Closed-walk bounds for the Γ-matrix Kitaev model on the square-kagome lattice with centred squares, K = (3, 2, 2)

Spins 3/2, each with five anticommuting Hermitian matrices Γ that square to 1, sit on the infinite square-kagome lattice with centred squares. Its 2D cell has seven sites (A1 to A4, B1, B2, C), and B1(0,−1) is B1 shifted by (0,−1) cells. Each cell's 16 bonds form three symmetry classes:
class 1, K₁ = 3: A1–B1, A1–B2, A2–B1(0,−1), A2–B2(1,0), A3–B1(0,−1), A3–B2, A4–B1, A4–B2(1,0) (making a connected net)
class 2, K₂ = 2: A1–A3, A1–A4, A2–A3, A2–A4 (making squares)
class 3, K₃ = 2: A1–C, A2–C, A3–C, A4–C (spokes, making four-arm stars)
A site uses a different Γ for each of its bonds in H = Σ K ΓᵢΓⱼ. Bound the ground-state energy per site, e, without assuming a flux sector.

Bounds are rounded outwards (lower ones down, upper ones up), and any percentage after “over” down. Gaps come from the printed bounds.

Kitaev's mapping turns H into free Majorana fermions with conserved bond signs uᵢⱼ = −uⱼᵢ = ±1. For the best signs, e = −⟨|ε|⟩/2, averaged over the eigenvalues ε of Mᵢⱼ = iKuᵢⱼ. Row sums show |ε| ≤ 12. The moments μₙ = ⟨εⁿ⟩ count closed walks, and odd loops cancel against their reverses. Let w₁, w₂, w₃ be the mean product of iu around these loops, from −1 (π flux) to 1:
w₁: A1–B1–A4–C, four squares a cell
w₂: A1–A3–A2–C, four squares a cell
w₃: A1–A3–A2–A4, one square a cell
With ΣK² = 30 at A1, 36 at B1 and 16 at C,
  μ₂ = 208/7
  μ₄ = 11344/7 + (1152/7)w₁ + (512/7)w₂ + (128/7)w₃
  μ₆ = 728608/7 + (141696/7)w₁ + (66048/7)w₂ + (19968/7)w₃ + (59616/7)v
where −1 ≤ v ≤ 1 averages the 22 further loops a cell that 6 steps can trace.

Cauchy–Schwarz gives e ≥ −√μ₂/2 ≥ −2.7256. An even polynomial that touches t = |ε| from above at 4 and 8 uses more:
  180224 + 19200t² − 192t⁴ + t⁶ − 110592t = (t − 4)²(t − 8)²(176 + 24t + t²) ≥ 0.
Averaging gives 110592⟨|ε|⟩ ≤ 3805728/7 − (79488/7)w₁ − 4608w₂ − (4608/7)w₃ + (59616/7)v, which is at most 3981696/7, at w₁ = −1, w₂ = −1, w₃ = −1 and v = 1. So e ≥ −10369/4032 > −2.5717.

For a trial sector, take u = 1 along each bond as listed, but −1 on A1–A4, A2–A3, A1–C, A2–C, A3(0,1)–B1, A4(0,1)–B1(0,1), A1(0,1)–C(0,1) and A4(0,1)–C(0,1), repeated by (1,0) and (0,2). Then w₁ = −1, w₂ = −1 and w₃ = 1, and this sector has μ₄ = 9808/7 and μ₆ = 553792/7. Hölder's inequality gives e ≤ −√(μ₂³/μ₄)/2 ≤ −2.1635, and polynomials under |ε| of degree 8, 12 and 60 give −2.4154, −2.4877 and −2.5109. An uncertified band sum is −2.5109.

Any even polynomial above |ε| on [0, 12] bounds e from below once every loop is given its worst flux. A linear program picks one of each degree, and Sturm's theorem checks it. The last two columns describe the uncertified optimum, and like the gap they use the loop relations.
degree | loop types | e ≥ | with loop relations | relative gap to −2.5109 | touches at t | w₁, w₂, w₃
2 | 0 | −2.7256 | −2.7256 | 8.6% | 5.5 | –
4 | 3 | −2.6485 | −2.6423 | 5.2% | 5.0, 12.0 | −1, −1, 1
6 | 8 | −2.5716 | −2.5316 | 0.82% | 3.5, 7.7 | −1, −1, 1
8 | 16 | −2.5673 | −2.5261 | 0.61% | 3.4, 7.6, 12.0 | −1, −1, 1
10 | 41 | −2.5654 | −2.5154 | 0.18% | 3.1, 6.2, 8.2 | −1, −1, 1
12 | 241 | −2.5654 | −2.5147 | 0.15% | 3.0, 6.1, 8.1, 12.0 | −1, −1, 1
Two loops of type 2 merge into one of type 3, whose sign is their product. That relation requires −2w₂ − w₃ ≤ 1. Without the relations, the optimum at degree 4 has w₂ = −1 and w₃ = −1, which makes the left side 3.

The best lower bound is the table's entry for degree 12 with loop relations, from a separate polynomial that isn't printed. So −2.5147 ≤ e ≤ −2.5109. At degree 12 with the loop relations, w₁ ≥ −0.94 would force e ≥ −2.5103, so over 97% of those squares have π flux; and w₂ ≥ −0.86 would force e ≥ −2.5105, so over 93% of those squares have π flux; and w₃ ≤ 0.73 would force e ≥ −2.5107, so over 86% of those squares have zero flux.